Boundary terms in a cluster bound for the Kondo lattice model on the two-leg ladder at n = 1

Spin-½ electrons move on an infinite one-dimensional lattice with sites A and B in each cell. Each site i also has a localized spin ½, labelled i′. Each cell's bonds, with the far end's cell offset in brackets, are of two types:
  α (legs): A–A(1), B–B(1)
  β (rungs): A–B
Each site has three bonds.

  H = −Σ_bonds t T_ij + Σ_sites J_K S_i·S_i′,

with T_ij = Σ_σ (c†_iσ c_jσ + h.c.) and S_i the spin at i. Here t = 1 and J_K = 1. There is n = 1 electron per site, and e is the ground-state energy per site.

Take the cluster A0 A1 B1 A2, with sites numbered 1 to 4 in that order. Sites are named by position, so B1 is site B of cell 1. Which equalities between the means of equivalent operators raise its lower bound on e most, starting from equal weights?

Bounds are rounded outwards (lower ones down, upper ones up). Gaps and percentages come from the printed numbers.

Averaging a ground state over the lattice's symmetries keeps its energy and gives equivalent terms equal means. All sites are equivalent. So if a cluster operator h has the same total coefficient, for each type of term, as one cell of H, then 2e = ⟨h⟩, which is at least the lowest level λ of h over all sectors of particle number and Sᶻ. Particle–hole symmetry makes a chemical potential unnecessary. A cluster's means refer to the lowest state of h, or to a mixture if there are several. The cluster has the bonds α 12 24, β 23. Equal weights give
  h = −(T_12 + T_23 + T_24) + 0.5(S_1·S_1′ + S_2·S_2′ + S_3·S_3′ + S_4·S_4′),
and e ≥ −2.0473. The largest sector has 346 states. Some of the means that should agree are (uncertified)
  S_1·S_1′ −0.447, S_2·S_2′ −0.069, S_3·S_3′ −0.447.

Upper bounds come from trial states. Uncorrelated sites, filled at random so as to minimize just the on-site terms, have energy −0.75. A Fermi sea among frozen local spins (hardly any net spin) gives e ≤ −1.4781. Matrix-product states of bond dimension 16, 40 and 100 give e ≤ −1.4468, −1.5441 and −1.5555. A gap is the distance from a lower bound to −1.5555, relative to the energy −0.75 + 1.5555 = 0.8055 gained over the uncorrelated sites.

If operators F and G are equivalent in the lattice, a multiple of F − G may be added to h, and the best one forces ⟨F⟩ = ⟨G⟩. Below, operators are averaged over the permutations generated by (1 4). We write q_i = n_i − 1. For the five types of operator whose means disagree most, among simple ones on up to three orbitals, imposing just the most violated relation gives
  S_2·S_2′ − S_1·S_1′, with mean 0.378: e ≥ −1.9047;
  q_3² S_2·S_2′ − q_2² S_3·S_3′, with mean 0.229: e ≥ −2.0011;
  q_1² S_2·S_2′ − q_2² S_1·S_1′, with mean 0.229: e ≥ −1.9656;
  q_2² − q_1², with mean 0.216: e ≥ −1.9850;
  S_2′·S_3 − S_2·S_3′, with mean 0.111: e ≥ −2.0410.
Each step below makes such trials and keeps the best, reoptimizing all coefficients. An arrow is a translation, and ~ another symmetry.
step | F | G | their sites | ⟨F⟩, ⟨G⟩ before | both after | lower bound | its rise as a share of the starting gap
1 | S_2·S_2′ | S_1·S_1′ | A1 → A0 | −0.069, −0.447 | −0.117 | −1.9047 | 29%
2 | S_1·S_1′ | S_3·S_3′ | A0 ~ B1 | −0.117, −0.570 | −0.169 | −1.8054 | 20%
3 | S_2′·S_3 | S_2·S_3′ | A1 B1 ~ A1 B1 | 0.064, 0.019 | 0.019 | −1.8054 | 0%
4 | S_1·S_2′ | S_1′·S_2 | A0 A1 ~ A0 A1 | 0.047, 0.019 | 0.017 | −1.8054 | 0%

At step 2 the largest mismatch, 0.456 between S_3′·S_13 and S_1′·S_13 (with S_ij = ½ c†_i σ c_j + h.c. (σ being the Pauli matrices)), would have gained 0.0290, against 0.0993 for the one kept. Steps 3 and 4 bring in operators that h did not contain. Rounded to three decimals, which removes steps 3 and 4, the final certificate adds to h
  1.5(S_2·S_2′ − S_1·S_1′) + 0.5(S_1·S_1′ − S_3·S_3′).
With 0, 1, 2, … electrons the lowest levels are about 0.00, −2.64, −3.611, −3.611, −3.611, −3.611, −3.611, −2.64, 0.00. The proved minimum gives e ≥ −3.6108/2 = −1.8054.

Optimizing the weights of H's terms imposes 2 relations and gives −1.8054. Whole families (on any orbitals, primed or not), with X_ij = Σ_σ (c†_iσ c_jσ + h.c.)(n_i,−σ − ½), add to that:
family | more relations | lower bound | share of that gap closed
+ the families on up to two orbitals together | 6 | −1.8054 | 0%
+ the families on up to three orbitals together | 16 | −1.8042 | 0.5%
The families q_i², S_i·S_j, X_ij, S_k·S_ij and q_k² S_i·S_j, with 16 relations in all, gain next to nothing alone and have no row. The last row took 0.5 s from a warm start, and the four chosen relations reach 99.5% of its gain over their starting point.

The gap 0.2487 of the best bound splits among the terms of H by the difference of their uncertified means:
term | coefficient per site | mean in the bound | in the best trial state | part of the gap
S_i·S_i′ | 1 | −0.163 | −0.277 | −0.114
T_ij on α bonds | −1 | 1.094 | 0.929 | 0.165
T_ij on β bonds | −0.5 | 1.094 | 0.699 | 0.198

Result: −1.8042 ≤ e ≤ −1.5555, a gap of 31%. The lower bound comes from adding the families on up to three orbitals together, by a separate certificate that is not shown. The best mean-field energy found, −1.4781, is too high by 0.0774 to 0.3261.